An acceptor in a spherical valence band without spin–orbit coupling

The Luttinger parameters are γ₁ = 1 and γ₂ = γ₃ = −0.2. With spin-1 matrices J, in effective atomic units, H = 0.1p² + 0.6(p·J)² − 1/r. Enclose E, the second level with total angular momentum F = 2 and odd parity, in the 3D continuum.

Bounds are rounded outwards (lower ones down, upper ones up), and each ε up to which W ≥ 0 is proved is rounded down. Gaps and percentages come from the printed numbers.

The bands' inverse masses are 1.4 and 0.2. The kinetic energy is ½p·Gp for a 9×9 matrix G, whose symmetric choice has eigenvalues −1, 0.8 (×5) and 2 (×3). The momenta commute, so 0.6iε_abc J_c can be added to G_ab for free, which makes them 0.2 (×6) and 2.6 (×3).

The kinetic energy is at least 0.1p², and the sector's second Coulomb level has n = 3, so E ≥ −1/(2·0.2·3²) ≥ −0.2778.

To prove E ≥ ε, show that H − ε has at most one negative eigenvalue. For a share t of the kinetic energy, write H − ε = [t(p² + λ²)/2 − 1/r] + W. The bracket is diagonal in the Sturmians, which are Coulomb functions with the common exponent λ and ⟨1/r⟩ = 1. Its entries are tλn − 1, with n = radial nodes + ℓ + 1, so only the first few are negative. W is a sum of squares ‖Xψ‖². Projecting each Xψ on a few Sturmians can only lower it, and leaves a finite matrix (Bazley–Fox).

Take t = 0.19, λ = 1.4 and ε = −0.1863, so that W = ½p·(G − 0.19)p + 0.0001. Drop the last term, which is positive. Let c₁ to c₈ be ψ's coefficients on (nℓ) = 2p, 3p, 4p, 4f, 5p, 5f, 6p, 6f. The bracket is nonnegative on all others, and on these it gives
  −0.468c₁² − 0.202c₂² + 0.064c₃² + 0.064c₄² + 0.33c₅² + 0.33c₆² + 0.596c₇² + 0.596c₈².
Projected on n ≤ 5, the term in p·(G − t)p adds
  1.004(c₁ + 0.4548c₂ − 0.1145c₃ − 1.132c₄ − 0.2023c₅ − 0.5001c₆ − 0.1071c₇ − 0.2122c₈)²
  + 1.162(c₂ + 0.4437c₃ + 0.07797c₄ − 0.4449c₅ − 1.100c₆ − 0.2354c₇ − 0.4665c₈)²
  + 1.075(c₃ + 0.1757c₄ + 0.005152c₅ + 0.001358c₆ − 0.5306c₇ − 1.052c₈)²
  + 0.04481(c₄ + 0.2399c₆ − 0.05356c₈)²
  + 0.01303(c₅ + 0.2636c₆ + (2√7/7)c₇ + 0.5592c₈)²
  + 0.03543(c₆ + (√2/3)c₈)²
  + 0.003500(c₇)²
  + 0.02661(c₈)².
The sum has the diagonal 0.536, 1.17, 1.38, 1.44, 0.614, 2.03, 0.986, 2.12. Eliminating c₈ down to c₁ gives the pivots 2.12, 0.716, 1.77, 0.389, 1.30, 0.368, 0.0054, −0.430. With only one negative pivot, E ≥ −0.1863.

Now every square is projected on n ≤ N + 1. The upper bound is Rayleigh–Ritz's on n ≤ N, with its own λ, and both are checked in interval arithmetic.
N | functions | λ | t | lower | upper | gap/binding | seconds, given λ
3 | 2 | 1.4 | 0.19 | −0.187 | −0.06 | 0.74 | 0.04
4 | 4 | 1.3 | 0.198 | −0.183 | −0.081 | 0.59 | 0.04
6 | 8 | 1.3 | 0.198 | −0.1730 | −0.1686 | 0.026 | 0.04
8 | 12 | 1.3 | 0.198 | −0.17192 | −0.17115 | 0.0045 | 0.04
11 | 18 | 1.3 | 0.198 | −0.171663 | −0.171562 | 5.9e-4 | 0.05
15 | 26 | 1.3 | 0.198 | −0.171612 | −0.1715874 | 1.4e-4 | 0.05
21 | 38 | 1.3 | 0.198 | −0.1715979 | −0.17159376 | 2.4e-5 | 0.06
29 | 54 | 1.3 | 0.198 | −0.17159492 | −0.17159405 | 5.1e-6 | 0.07
41 | 78 | 1.3 | 0.198 | −0.17159425 | −0.17159407 | 1.0e-6 | 0.1
The binding energy obeys 0.17159407 ≤ −E ≤ 0.17159425, and relative gaps use its lower end. The earlier lower bounds fall short of the best upper one by 62% (heaviest mass) and 8.6% (the worked projection).

At N = 21 and λ = 1.3, a small t leaves more Sturmians with tλn < 1, and a large t makes W ≥ 0 fail sooner:
t | 1/(tλ) | W ≥ 0 is proved up to ε = | lower
0.02 | 38.5 | −0.0169 | none found
0.05 | 15.4 | −0.0423 | −0.171627
0.1 | 7.69 | −0.0845 | −0.171612
0.19 | 4.05 | −0.1606 | −0.1715987
0.198 | 3.89 | −0.1674 | −0.1715979

The best Ritz function's moments (uncertified) are ⟨1/r⟩ ≈ 0.343, ⟨r⟩ ≈ 4.05 and ⟨p²⟩ ≈ 1.59. The weights of ℓ = 1 and 3 are 0.6177 and 0.3823.

Other levels, bounded the same way:
sector | level | lower | upper | level − E ≥ | ≤
F = 1, even | 1 | −1.01231 | −1.01225 | −0.84072 | −0.84065
F = 3, even | 1 | −0.17342 | −0.17341 | −0.00183 | −0.00181
F = 2, odd | 1 | −0.33662 | −0.33661 | −0.16503 | −0.16501

Varying a factor on γ₂ and γ₃:
factor | binding at least | at most
0.3 | 0.06049 | 0.06050
0.6 | 0.07694 | 0.07695
0.9 | 0.12718 | 0.12719
1 | 0.17159 | 0.17160